A gap from dropping squares of the density: 7 electrons in 5 orbitals of Cl···H···SiH₃ with H1 1.67 Å from Cl and 1.58 Å from Si

The reacting complex Cl···H···SiH₃, with H1 1.67 Å from Cl and 1.58 Å from Si, in a straight line. Its heavy atoms lie along y. We keep 7 electrons in 5 localized ROHF/cc-pVDZ orbitals of the doublet, and freeze the other 28. Filled in the mean field: 1 = σ(Cl–H1–Si), 2 = px(Cl), 3 = pz(Cl). Half filled: 4 = py(Cl) − sp(Si). Empty: 5 = σ*(H1–Si).
H = Σ h_pq E_pq + ½ Σ (pq|rs) (E_pq E_rs − δ_qr E_ps), where E_pq = a†_p↑ a_q↑ + a†_p↓ a_q↓. It is defined by these rounded integrals, in millihartree, with h_pq = h_qp and (pq|rs) = (qp|rs) = (rs|pq). Any others are small, and are set to zero.
h11 = −2693, h22 = −2880, h33 = −2880, h44 = −2621, h55 = −1687, h14 = −388, h15 = −230, h45 = 344
(11|11) = 518, (11|22) = 306, (11|33) = 306, (11|44) = 374, (11|55) = 459, (22|22) = 524, (22|33) = 467, (22|44) = 399, (22|55) = 245, (33|33) = 524, (33|44) = 399, (33|55) = 245, (44|44) = 410, (44|55) = 317, (55|55) = 454
(12|12) = 9, (13|13) = 9, (14|14) = 99, (15|15) = 103, (23|23) = 29, (24|24) = 22, (25|25) = 4, (34|34) = 22, (35|35) = 4, (45|45) = 46
(11|14) = −48, (11|15) = 114, (11|45) = −29, (22|14) = 102, (22|15) = 15, (22|45) = −79, (33|14) = 102, (33|15) = 15, (33|45) = −79, (44|14) = 53, (44|15) = 26, (44|45) = −56, (55|14) = −69, (55|15) = 95, (55|45) = −2
(12|24) = 12, (12|25) = −4, (13|34) = 12, (13|35) = −4, (14|15) = −15, (14|45) = −43, (15|45) = −32, (24|25) = −7, (34|35) = −7

The aim is a proved window on the lowest doublet level of one symmetry, with a gap that comes from an operator below H whose levels can be written down. The exact low levels and their states were computed first, by diagonalization. No proof relies on them, but they were used to pose the problem, and help to choose the symmetry, where to start, which bounds to try or keep and when to stop. A ket such as |u22ud⟩ is the normalized, spin-adapted configuration with those occupations n1, n2, …, where u and d are single electrons that raise and lower the running spin by ½ (Condon–Shortley phases, creators in orbital order). Numbers are shown rounded, so 0.00 need not be exactly zero, and bounds are rounded outwards. Any number whose inputs aren't all shown comes from unrounded values, and a list of the lowest or largest may stop within a tie.

Setting up
Every term of H conserves the parity of n2 and of n3. E₁ ≤ E₂ ≤ … are the levels of H on the 14 doublet configurations of 7 electrons with n2 even and n3 even.
Measure energies from ⟨222u0|H|222u0⟩ = −11538. The mean field of |222u0⟩, F_pq = h_pq + Σ_r n_r [(pq|rr) − ½(pr|rq)], has F11 = −644.5, F22 = −460, F33 = −460, F44 = −215, F55 = 394, F14 = −25.5 and F45 = −29, with the rest at most 0.5 in size.
The lowest diagonal energies:
  |222u0⟩ at 0
  ⟨u2220|H|u2220⟩ = F44 − F11 + ½(44|44) − (11|44) + ½(14|14) = −215 + 644.5 + ½·410 − 374 + ½·99 = 310
  ⟨2220u|H|2220u⟩ = F55 − F44 + ½(44|44) − (44|55) + ½(45|45) = 394 + 215 + ½·410 − 317 + ½·46 = 520
  |u22ud⟩ at 730.5, |u22du⟩ at 779.5, |2202u⟩ at 860

A trial state for E₁
Let ψ be the normalized lowest state in a trial space of selected configurations, with the mean μ (an upper bound), the residual r = (H − μ)ψ and the variance σ² = |r|². Select |222u0⟩. Then μ = 0.0 and σ² = 14800. Adding a configuration f, with residual r and Δ = H_ff − μ, should lower μ by the second-order gain √(Δ²/4 + r²) − Δ/2 ≈ r²/Δ. Each addition cancels its share of σ², but brings new residuals.
Candidates to add:
  |u22ud⟩: r = 26.9, Δ = 730.5, gain 0.99, share 5%
  |u22du⟩ (σ → σ*): r = −45, Δ = 779.5, gain 2.6, share 14%
  |u2202⟩: r = 32, Δ = 1228, gain 0.83, share 7%
  |022u2⟩ (σ² → σ*²): r = 103, Δ = 1419, gain 7.4, share 72%
Add |u22du⟩ and |022u2⟩, the best two of these for μ. Then μ = −10.5 and σ² = 2930. If the first level is E and the second is at least β > μ, then ⟨(H − E)(H − β)⟩ ≥ 0 gives Temple's bound E ≥ μ − σ²/(β − μ), whose last term is the loss.

Dropping every square
For any occupations ν, put ρ_pp = n_p − ν_p and, for p < q, ρ_pq = E_pq + E_qp. With a and b running over these pairs, H = c + Σ u_a ρ_a + W, where W = ½ Σ (a|b) ρ_a ρ_b and u_pq = h_pq + Σ_r [ν_r (pq|rr) − ½(pr|rq)]. Any part of W with a positive definite matrix is a sum of squares and can be dropped, as in Onsager's argument.
Take ν from |222u0⟩, so that u_pq = F_pq + ½ Σ_r (ν_r − 1)(pr|rq):
  u11 = −644.5 + ½(518 + 9 + 9 − 103) = −428
  u22 = −460 + ½(9 + 524 + 29 − 4) = −181
  u33 = −460 + ½(9 + 29 + 524 − 4) = −181
  u44 = −215 + ½(99 + 22 + 22 − 46) = −166.5
  u55 = 394 + ½(103 + 4 + 4 − 454) = 222.5
  u14 = −21.5, u15 = 5, u45 = −42.5
There W has the mean ½ Σ (pq|pq)⟨ρ_pq²⟩ = ½·99 + 103 + ½·22 + 4 + ½·22 + 4 + ½·46 = 205.5, so c = −205.5. The matrix (a|b) is positive definite, by an exact check, so W ≥ 0. That leaves the one-electron operator 1541 + Σ u_pq E_pq. Rotating the orbitals within each symmetry to diagonalize u turns its diagonal into −429.8, −181.0, −181.0, −169.4 and 227.2. The lowest fillings in this sector:
  22210, one doublet: 1541 − 2·429.76 − 2·181.0 − 2·181.0 − 169.4 = −211.9
  12220, one doublet: −211.93 + 429.76 − 169.4 = 48.4
  22201, one doublet: −211.9 + 169.4 + 227.2 = 184.7
So E₁ ≥ −212 and E₂ ≥ 48. With β = 48, E₁ ≥ −10.5 − 2930/58.5 = −61.

Keeping the Coulomb terms
For a diagonal bound, keep back C = ½κ Σ (pp|qq) ρ_pp ρ_qq − ½η Σ ρ_pp² from W, and borrow ½ε ρ_pq² for each p < q, with ε large enough that the rest is positive definite given Σ ρ_pp = 0. Since ρ_pq is at most m = 2 − |n_p + n_q − 2| in size, H is at least the diagonal B = c + Σ u_pp ρ_pp + C − Σ |u_pq| m − ½ε Σ m². Scan 21 pairs of κ and η. With β for level 2 of B, these rows have the best pair and some others:
  κ = 0 and η = 0: ε = 0, β = −55.5
  κ = 0.5 and η = 0: ε = 96.5, β = −782.5
  κ = 0.8 and η = 0: ε = 416, β = −3415
  κ = 1 and η = 5: ε = 7785, β = −69736
  κ = 1 and η = 10: ε = 3833, β = −34173
  κ = 1 and η = 20: ε = 1857, β = −16399
  κ = 1 and η = 40: ε = 869, β = −7527
With κ = 0 and η = 0, an exact check allows ε = 0, and B is lowest in this sector for these occupations:
  22210, one doublet: −205.5 + 0 + 0 − 74 + 0 = −279.5
  12220, one doublet: −205.5 + 261.5 + 0 − 111.5 + 0 = −55.5
  22201, one doublet: −205.5 + 389 + 0 − 90.5 + 0 = 93
So E₁ ≥ −280 and E₂ ≥ −56. With β = −56, which isn't above μ, there's no bound yet.

Giving the squares back to the lowest configurations
On |222u0⟩, |u2220⟩ and |2220u⟩, B is −279.5, −55.5 and 93, whereas H_ff is 0, 310 and 520. On the rest, B ≥ 164. Of four such sets of lowest configurations that were tried, this one best combines a wide gap with a small matrix.
Let i and j run over a model space, and on the span of the other configurations let H be at least a diagonal matrix with entries b_f > e. Completing the square in their amplitudes folds them into the effective Hamiltonian M_ij = H_ij − Σ_f H_if H_fj/(b_f − e) (Löwdin's partitioning). As H − e has no more negative eigenvalues than M − e, and M falls as e rises, level k is at least the lesser of e and M's k-th eigenvalue.
Fold into |222u0⟩, |u2220⟩ and |2220u⟩, with b_f = B_f and e = 160. This e is a round value near the best one, which was found numerically. The largest terms:
  |2202u⟩: couplings 7, 4, 22; H_ff = 860, b_f − e = 5
  |2022u⟩: couplings 7, 4, 22; H_ff = 860, b_f − e = 5
  |u22ud⟩: couplings 27, −53, 39; H_ff = 730.5, b_f − e = 147
  |u22du⟩: couplings −45, 9.2, −148; H_ff = 779.5, b_f − e = 147
  |0222u⟩: couplings 15, −67, 99; H_ff = 1021, b_f − e = 456
Then:
  M11 = 0 − 45²/147 − 103²/861.5 − 7²/5 − … = −53
  M22 = 310 − 53²/147 − 67²/456 − 46²/562.5 − … = 269
  M33 = 520 − 148²/147 − 22²/5 − 22²/5 − … = 140
  M13 = −1 − 45·148/147 − 7·22/5 − 7·22/5 + … = −118
  M23 = 43 − 4·22/5 − 4·22/5 + 67·99/456 + … = 49
M's lower triangle:
  |222u0⟩: −53
  |u2220⟩: −4, 269
  |2220u⟩: −118, 49, 140
Its eigenvalues are −110, 174 and 292. So E₂ ≥ 160. With β = 160, E₁ ≥ −10.54 − 2930/170.5 = −27.8.
Keeping squares within bonds was also tried, and gives β = −270 (computed), so it isn't used.

Improving the trial state for E₁
Candidates to add:
  |2220u⟩: r = −0.063·148 − 0.074·15 − 0.995 = −11.4, Δ = 531, gain 0.245, share 4%
  |u22ud⟩: r = 0.995·27 + 0.063·49 + 0.074·2.4 = 30, Δ = 741, gain 1.2, share 31%
  |u2202⟩: r = 0.995·32 + 0.074·110 + 0.063·2.8 = 40, Δ = 1239, gain 1.3, share 55%
  |0222u⟩: r = 0.995·15 − 0.074·16 − 0.063·5.7 = 13.4, Δ = 1032, gain 0.17, share 6%
Add |u22ud⟩ and |u2202⟩, the best two of these for the window. Then μ = −12.99 and σ² = 423. So E₁ ≥ −12.989 − 423/173 = −15.44. From here, aim for a window of at most 0.2 on E₁.
The largest |r| are 13 on |0222u⟩, 12 on |2220u⟩ and 5.9 on |2202u⟩. Totals above each cut:
  above 10: two configurations, gain 0.44, share 76%
  above 5: four configurations, gain 0.52, share 92%
  above 3: six configurations, gain 0.53, share 99%
  above 0.3: nine configurations, gain 0.55, share 100%
This step's goal is to bring the window on E₁ below 0.18. Of the cuts on |r| that were tried (10, 5 and 3), take the highest that meets the goal. Add all above 3, which takes the trial space from five to 11 configurations. Then μ = −13.62865 and σ² = 0.522. So E₁ ≥ −13.6286496 − 0.522/173.6 = −13.63166.

Result
So E₁ lies in [−13.63166, −13.62864], a window of 0.00302. Diagonalization gives E₁ = −13.629078 and E₂ = 270 (computed).
Temple's loss with each β, for the states with σ² = 2930 and 0.522:
  no squares kept, β = 48: 50 and 0.0085
  Coulomb terms, β = −56: no bound
  folding, β = 160: 17 and 0.0030
  the exact E₂, β = 270: 10 and 0.0018

A second case: 6 electrons in a triplet, with the same Hamiltonian

The aim is a proved window on the lowest triplet level of one symmetry, with a gap that comes from an operator below H whose levels can be written down. Again the exact levels and states were used to pose the problem, and help to choose the symmetry, where to start, which bounds to try or keep and when to stop.

Setting up
Every term of H conserves the parity of n2 and of n3. E₁ ≤ E₂ ≤ … are the levels of H on the 12 triplet configurations of 6 electrons with n2 even and n3 odd.
Measure energies from ⟨22uu0|H|22uu0⟩ = −11089. The mean field of |22uu0⟩ has F11 = −946, F22 = −912.5, F33 = −722, F44 = −603, F55 = 151, F14 = −121.5, F15 = −17.5 and F45 = 46.5.
The lowest diagonal energies:
  |22uu0⟩ at 0
  ⟨u2u20|H|u2u20⟩ = F44 − F11 + ½(44|44) − (11|44) − ½(13|13) + ½(14|14) + ½(34|34) = −603 + 946 + ½·410 − 374 − ½·9 + ½·99 + ½·22 = 230
  ⟨22u0u|H|22u0u⟩ = F55 − F44 + ½(44|44) − (44|55) + ½(34|34) − ½(35|35) + ½(45|45) = 151 + 603 + ½·410 − 317 + ½·22 − ½·4 + ½·46 = 674
  |u2duu⟩ at 691, |u2uud⟩ at 763, |u2udu⟩ at 789

A trial state for E₁
Select |22uu0⟩. Then μ = 0.0 and σ² = 29500.
Candidates to add:
  |22u0u⟩: r = 78, Δ = 674, gain 8.9, share 21%
  |u2u20⟩: r = −89, Δ = 230, gain 30, share 27%
  |u2uud⟩: r = −47.3, Δ = 763, gain 2.9, share 8%
  |02uu2⟩ (σ² → σ*²): r = 103, Δ = 1536, gain 6.9, share 36%
Add |22u0u⟩, |u2u20⟩ and |02uu2⟩, the best three of these for μ. Then μ = −40.39 and σ² = 3070.

Dropping every square
Take ν from |22uu0⟩, so that u_pq = F_pq + ½ Σ_r (ν_r − 1)(pr|rq):
  u11 = −946 + ½(518 + 9 − 103) = −734
  u22 = −912.5 + ½(9 + 524 − 4) = −648
  u33 = −722 + ½(9 + 29 − 4) = −705
  u44 = −603 + ½(99 + 22 − 46) = −565.5
  u55 = 151 + ½(103 + 4 − 454) = −22.5
  u14 = −123.5, u15 = −10, u45 = 36.5
There W has the mean ½ Σ (pq|pq)⟨ρ_pq²⟩ = ½·9 + ½·99 + 103 + ½·29 + ½·22 + 4 + ½·4 + ½·46 = 211.5, so c = −211.5. The matrix (a|b) is positive definite, by an exact check, so W ≥ 0. That leaves the one-electron operator 3823 + Σ u_pq E_pq. Rotating the orbitals within each symmetry to diagonalize u turns its diagonal into −799.3, −648.0, −705.0, −503.1 and −19.6. The lowest fillings in this sector:
  22110, one triplet: 3823 − 2·799.34 − 2·648.0 − 705.0 − 503.1 = −279.8
  12120, one triplet: −279.76 + 799.34 − 503.1 = 16.5
  22101, one triplet: −279.763 + 503.09 − 19.574 = 203.75
So E₁ ≥ −280 and E₂ ≥ 16. With β = 16, E₁ ≥ −40.39 − 3070/56.4 = −95.

Keeping the Coulomb terms
Scan 21 pairs of κ and η. With β for level 2 of B, these rows have the best pair and some others:
  κ = 0 and η = 0: ε = 0, β = −249.5
  κ = 0.5 and η = 0: ε = 96.5, β = −1177.5
  κ = 0.8 and η = 0: ε = 416, β = −5642
  κ = 1 and η = 5: ε = 7785, β = −108808
  κ = 1 and η = 10: ε = 3833, β = −53485
  κ = 1 and η = 20: ε = 1857, β = −25831
  κ = 1 and η = 40: ε = 869, β = −12019
With κ = 0 and η = 0, an exact check allows ε = 0, and B is lowest in this sector for these occupations:
  22110, one triplet: −211.5 + 0 + 0 − 180 + 0 = −391.5
  12120, one triplet: −211.5 + 168.5 + 0 − 206.5 + 0 = −249.5
  22101, one triplet: −211.5 + 543 + 0 − 293.5 + 0 = 38
So E₁ ≥ −392 and E₂ ≥ −250. With β = −250, which isn't above μ, there's no bound yet.
Keeping squares within bonds was also tried, and gives β = −379 (computed), so it isn't used. Treating the lowest few configurations exactly was also tried, and gives β = 228 in the best try (computed), but the simpler bounds above are kept.

Improving the trial state for E₁
Candidates to add:
  |u2uud⟩ (σ → σ*): r = −0.951·47 + 0.29·33 + 0.085·37 + 0.055·15 = −31.2, Δ = 803, gain 1.2, share 32%
  |u2u02⟩: r = −0.951·32 + 0.29·46 − 0.055·212 − 0.085·28 = −31, Δ = 1478, gain 0.65, share 31%
  |02u2u⟩: r = 0.29·82 + 0.951·15 − 0.085·99 + 0.055·56 = 33, Δ = 1042, gain 1.0, share 35%
Add them all. Then μ = −43.19 and σ² = 32.6. So E₁ ≥ −43.19 − 32.6/59.2 = −43.75.

Result
So E₁ lies in [−43.75, −43.19], a window of 0.56. Diagonalization gives E₁ = −43.224 and E₂ = 230 (computed).
Temple's loss with each β, for the states with σ² = 3070 and 32.6:
  no squares kept, β = 16: 54 and 0.55
  Coulomb terms, β = −250: no bound
  the exact E₂, β = 230: 11 and 0.12